Intermediate Hamiltonians for a spiked oscillator

In the continuum in three dimensions, H = −∇² + V(r) (ħ = 1, mass ½), with V(r) = r² + 0.1/r³. Bound the lowest level E with ℓ = 0 and with ℓ = 1, by splitting off a solvable harmonic Hamiltonian H₀ and projecting the rest on N functions. Errors, in brackets, are relative to the kinetic energy.

Bounds are rounded outwards (lower ones down, upper ones up). Errors come from the printed numbers.

Write H = H₀ + W with W > 0. By Cauchy–Schwarz, W ≥ Σ|i⟩(B⁻¹)ᵢⱼ⟨j| for any N functions, where Bᵢⱼ = ⟨i|1/W|j⟩. Bazley takes H₀'s lowest eigenstates, so the levels are bounded below by those of an N×N matrix, but capped at the first level of H₀ that is left out. Ritz's upper bound uses ⟨i|W|j⟩ in place of B⁻¹. Integrals and eigenvalues are enclosed in interval arithmetic, and errors are measured from the middle of a validated node count's interval. The tables give that matrix's lowest eigenvalue, the cap, and the resulting bounds.

For ℓ = 0, 3.3694 < E < 3.3695, with a kinetic energy near 1.39, and the next level is between 7.456 and 7.457, with a kinetic energy near 3.39. The base potential r² leaves W = 0.1/r³. H₀'s levels begin 3, 7 and 11, and its first two reduced radial functions are r e^(−r²/2) and (1 − 2r²/3)r e^(−r²/2). In the first, ⟨1/W⟩ = 40/√π ≈ 22.5676, whose inverse 0.0443113 replaces a ⟨W⟩ that diverges. For N = 2, with normalized functions, B ≈ [[22.56758, −27.63953], [−27.63953, 78.98654]] and B⁻¹ ≈ [[0.0775449, 0.0271351], [0.0271351, 0.0221557]].
N | matrix's lowest | cap | lower | Ritz | lower, next level
1 | 3.044 | 7 | 3.04 (24%) | infinite | 7.00 (13%)
2 | 3.077 | 11 | 3.07 (22%) | not tried | 7.02 (13%)
3 | 3.103 | 15 | 3.10 (19%) | not tried | 7.04 (12%)
4 | 3.123 | 19 | 3.12 (18%) | not tried | 7.07 (11%)
6 | 3.154 | 27 | 3.15 (16%) | not tried | 7.11 (10%)

Lowering the base to r² − 6 makes W more nearly constant, but lowers the caps. In its lowest state, ⟨1/W⟩ ≈ 0.1595337, whose inverse 6.26827 replaces a ⟨W⟩ that diverges. For N = 2, with normalized functions, B ≈ [[0.1595337, −0.006454523], [−0.006454523, 0.1595083]] and B⁻¹ ≈ [[6.27855, 0.254062], [0.254062, 6.27955]].
N | matrix's lowest | cap | lower | Ritz | lower, next level
1 | 3.268 | 1 | 1.00 (170%) | infinite | 1.00 (190%)
2 | 3.262 | 5 | 3.26 (7.9%) | not tried | 5.00 (72%)
3 | 3.264 | 9 | 3.26 (7.9%) | not tried | 7.28 (5.2%)
4 | 3.267 | 13 | 3.26 (7.9%) | not tried | 7.29 (4.9%)
6 | 3.2739 | 21 | 3.273 (6.9%) | not tried | 7.29 (4.9%)
The cap sets the lower bound on E at N = 1.
The lowered base gives the better lower bound on E at N = 2, 3, 4 and 6.

For ℓ = 1, 5.07156 < E < 5.07157, with a kinetic energy near 2.45, and the next level is between 9.09124 and 9.09125, with a kinetic energy near 4.44. With the base r², H₀'s levels begin 5, 9 and 13, and its first two reduced radial functions are r²e^(−r²/2) and (1 − 2r²/5)r²e^(−r²/2). In the first, ⟨1/W⟩ = 80/√π ≈ 45.1352, whose inverse 0.0221557 replaces ⟨W⟩ = 2/(15√π) ≈ 0.0752253. For N = 2, with normalized functions, B ≈ [[45.1352, −42.8190], [−42.8190, 112.838]] and B⁻¹ ≈ [[0.0346182, 0.0131367], [0.0131367, 0.0138473]].
N | matrix's lowest | cap | lower | Ritz | lower, next level
1 | 5.0222 | 9 | 5.022 (2.0%) | 5.0753 (0.15%) | 9.000 (2.1%)
2 | 5.0346 | 13 | 5.034 (1.5%) | 5.0740 (0.099%) | 9.013 (1.8%)
3 | 5.0423 | 17 | 5.042 (1.2%) | 5.0735 (0.079%) | 9.026 (1.5%)
4 | 5.0474 | 21 | 5.047 (1.0%) | 5.0732 (0.067%) | 9.036 (1.2%)
6 | 5.0539 | 29 | 5.053 (0.76%) | 5.0728 (0.050%) | 9.049 (0.95%)

Lowering the base to r² − 6 makes W more nearly constant, but lowers the caps. In its lowest state, ⟨1/W⟩ ≈ 0.1648038, whose inverse 6.06782 replaces ⟨W⟩ = 6 + 2/(15√π) ≈ 6.07523. For N = 2, with normalized functions, B ≈ [[0.1648038, −0.001650512], [−0.001650512, 0.1644446]] and B⁻¹ ≈ [[6.06843, 0.0609082], [0.0609082, 6.08169]].
N | matrix's lowest | cap | lower | Ritz | lower, next level
1 | 5.06782 | 3 | 3.00 (85%) | 5.0753 (0.15%) | 3.00 (137%)
2 | 5.06751 | 7 | 5.0675 (0.17%) | 5.0740 (0.099%) | 7.00 (47%)
3 | 5.06762 | 11 | 5.0676 (0.16%) | 5.0735 (0.079%) | 9.0820 (0.21%)
4 | 5.06781 | 15 | 5.0678 (0.15%) | 5.0732 (0.067%) | 9.0822 (0.20%)
6 | 5.06819 | 23 | 5.0681 (0.14%) | 5.0728 (0.050%) | 9.0830 (0.19%)
The cap sets the lower bound on E at N = 1.
The lowered base gives the better lower bound on E at N = 2, 3, 4 and 6.